Deep tunnelling of CD₃ in thioacetyl chloride

The CD₃ group of thioacetyl chloride (SMILES CC(=S)Cl) turns about its C–C bond. In cm⁻¹, on 2π-periodic functions,

H = −2.72 d²/dφ² + V, V = 594(1 − cos 3φ)/2 − 7(1 − cos 6φ)/2.

V was fitted to MP2/def2-TZVPP energies along a relaxed scan, and F = 2.72 comes from the reduced moment of inertia; the rounded numbers define H.

The ground state, of energy E₀, has period 2π/3. The lowest level whose state gains a phase exp(2πi/3) over that angle lies higher by δ. Bound δ without subtracting two energies. All claims are about this model, not about experiment.

Bounds on E₀, δ and the integrals M and R are rounded outwards (lower ones down, upper ones up), but the tabulated q± and ψ± to the nearest. Ratios, percentages and bounds on δ come from the printed numbers.

Put θ = 3φ, let ψ be the ground state, and write M = ∫ψ² dθ and R = ∫ψ⁻² dθ over one period. Write the other state as fψ, with f(θ + 2π) = exp(2πi/3)f(θ). Then δ = min 24.48∫ψ²|f′|²/∫ψ²|f|². Over any period f changes by √3|f|, so by Cauchy–Schwarz 3|f|² ≤ R∫ψ²|f′|², and δ ≥ 73.44/(MR). Since 4·7 < 594, V rises all the way from θ = 0 to π, and ψ falls. Now try f = 1 + (exp(2πi/3) − 1)t, with t(θ) = R⁻¹∫₀^θ ψ⁻². It has |f|² = 1 − 3t(1 − t), and ψ²t ≤ θ/R up to π, so ∫ψ²|f|² ≥ M − 3π²/R and δ ≤ 73.44/(MR − 3π²).

A rough E₀ is enough. With c = cos θ, exp(2.3c) has local energy 160.5008 − 240.696c + 136.4992c² ≥ 54.3, which is Barta's lower bound. The state cos^8(θ/2) has ⟨c⟩ = 8/9 and energy 24.48·8²/60 + 594/18 − 7·17/(9·10) ≈ 26.11 + 33.00 − 1.32. So 54.3 ≤ E₀ ≤ 57.8.

Start at the barrier top with ψ = 1, ψ′ = 0, and follow ψ″ = qψ, q = (V − E₀)/24.48, into the well. By Sturm's comparison a larger q makes ψ larger. On 8 steps of 22.5°, use q₊ = (max V − 54.3)/24.48 or q₋ = (min V − 57.8)/24.48, with values of ψ± at each step's end:

θ | V | q₋ | q₊ | ψ₋ | ψ₊
180° to 157.5° | 594.0 to 570.4 | 20.94 | 22.05 | 3.10 | 3.24
157.5° to 135° | 570.4 to 503.5 | 18.21 | 21.08 | 16.7 | 19.4
135° to 112.5° | 503.5 to 404.7 | 14.17 | 18.35 | 77.8 | 108
112.5° to 90° | 404.7 to 290.0 | 9.485 | 14.31 | 288 | 507
90° to 67.5° | 290.0 to 177.4 | 4.884 | 9.628 | 804 | 1890
67.5° to 45° | 177.4 to 83.5 | 1.049 | 5.027 | 1630 | 5340
45° to 22.5° | 83.5 to 21.6 | −1.479 | 1.192 | 2350 | 11000
22.5° to 0° | 21.6 to 0.0 | −2.361 | −1.336 | held | 16100

The first entries are cosh(4.576π/8) and cosh(4.695π/8). ψ₋ is held constant from the step on which it would turn down, since the true ψ keeps rising. Integrating exactly, M ≤ 2∫ψ₊² ≤ 2.15×10⁸ and R ≤ 2∫ψ₋⁻² ≤ 0.438, which already proves δ ≥ 7.79×10⁻⁷ cm⁻¹. The table refines the steps, and its starred rows use 57.495 ≤ E₀ ≤ 57.496, from 11 plane waves and a Schur complement.

steps | M | R | δ | upper/lower | time
8 | [9040000, 2.15×10⁸] | [0.426, 0.438] | [7.79×10⁻⁷, 1.91×10⁻⁵] | 25 | 1 ms
20 | [2.43×10⁷, 9.25×10⁷] | [0.4266, 0.4306] | [1.84×10⁻⁶, 7.09×10⁻⁶] | 3.9 | 2 ms
100 | [3.99×10⁷, 5.78×10⁷] | [0.4271, 0.4291] | [2.96×10⁻⁶, 4.31×10⁻⁶] | 1.46 | 8 ms
500 | [4.39×10⁷, 5.25×10⁷] | [0.4273, 0.4289] | [3.26×10⁻⁶, 3.92×10⁻⁶] | 1.20 | 40 ms
2500 | [4.48×10⁷, 5.15×10⁷] | [0.4273, 0.4288] | [3.32×10⁻⁶, 3.84×10⁻⁶] | 1.16 | 200 ms
2500* | [4.536×10⁷, 4.581×10⁷] | [0.428654, 0.428672] | [3.739×10⁻⁶, 3.778×10⁻⁶] | 1.010 | 200 ms
20000* | [4.5552×10⁷, 4.5610×10⁷] | [0.4286619, 0.4286645] | [3.7562×10⁻⁶, 3.7611×10⁻⁶] | 1.0013 | 1.4 s

At 2500 steps the rough E₀ accounts for 93% of ln(upper/lower). In the end E₀ is known to 0.001 cm⁻¹ and δ to 4.9×10⁻⁹, or 0.13% of itself; subtraction would need both levels to 11 digits (uncertified, it gives 3.7586×10⁻⁶). Half a tunnelling period of the CD₃ group in thioacetyl chloride is about 4.4×10⁻⁶ s. Mathieu's deep-well formula 146.88·√(2/π)·s^(3/4)·exp(−4√s), with s = 594/24.48 ≈ 24.2647 and the term −7(1 − cos 6φ)/2 ignored, gives 3.55×10⁻⁶, or 0.945 times the lower bound.

Gaps and ratios use the printed bounds unless stated. Intermediate decimals and uncertified values are each rounded from full precision. The final bounds are the row with 20000 steps, and the worked staircase is the first row.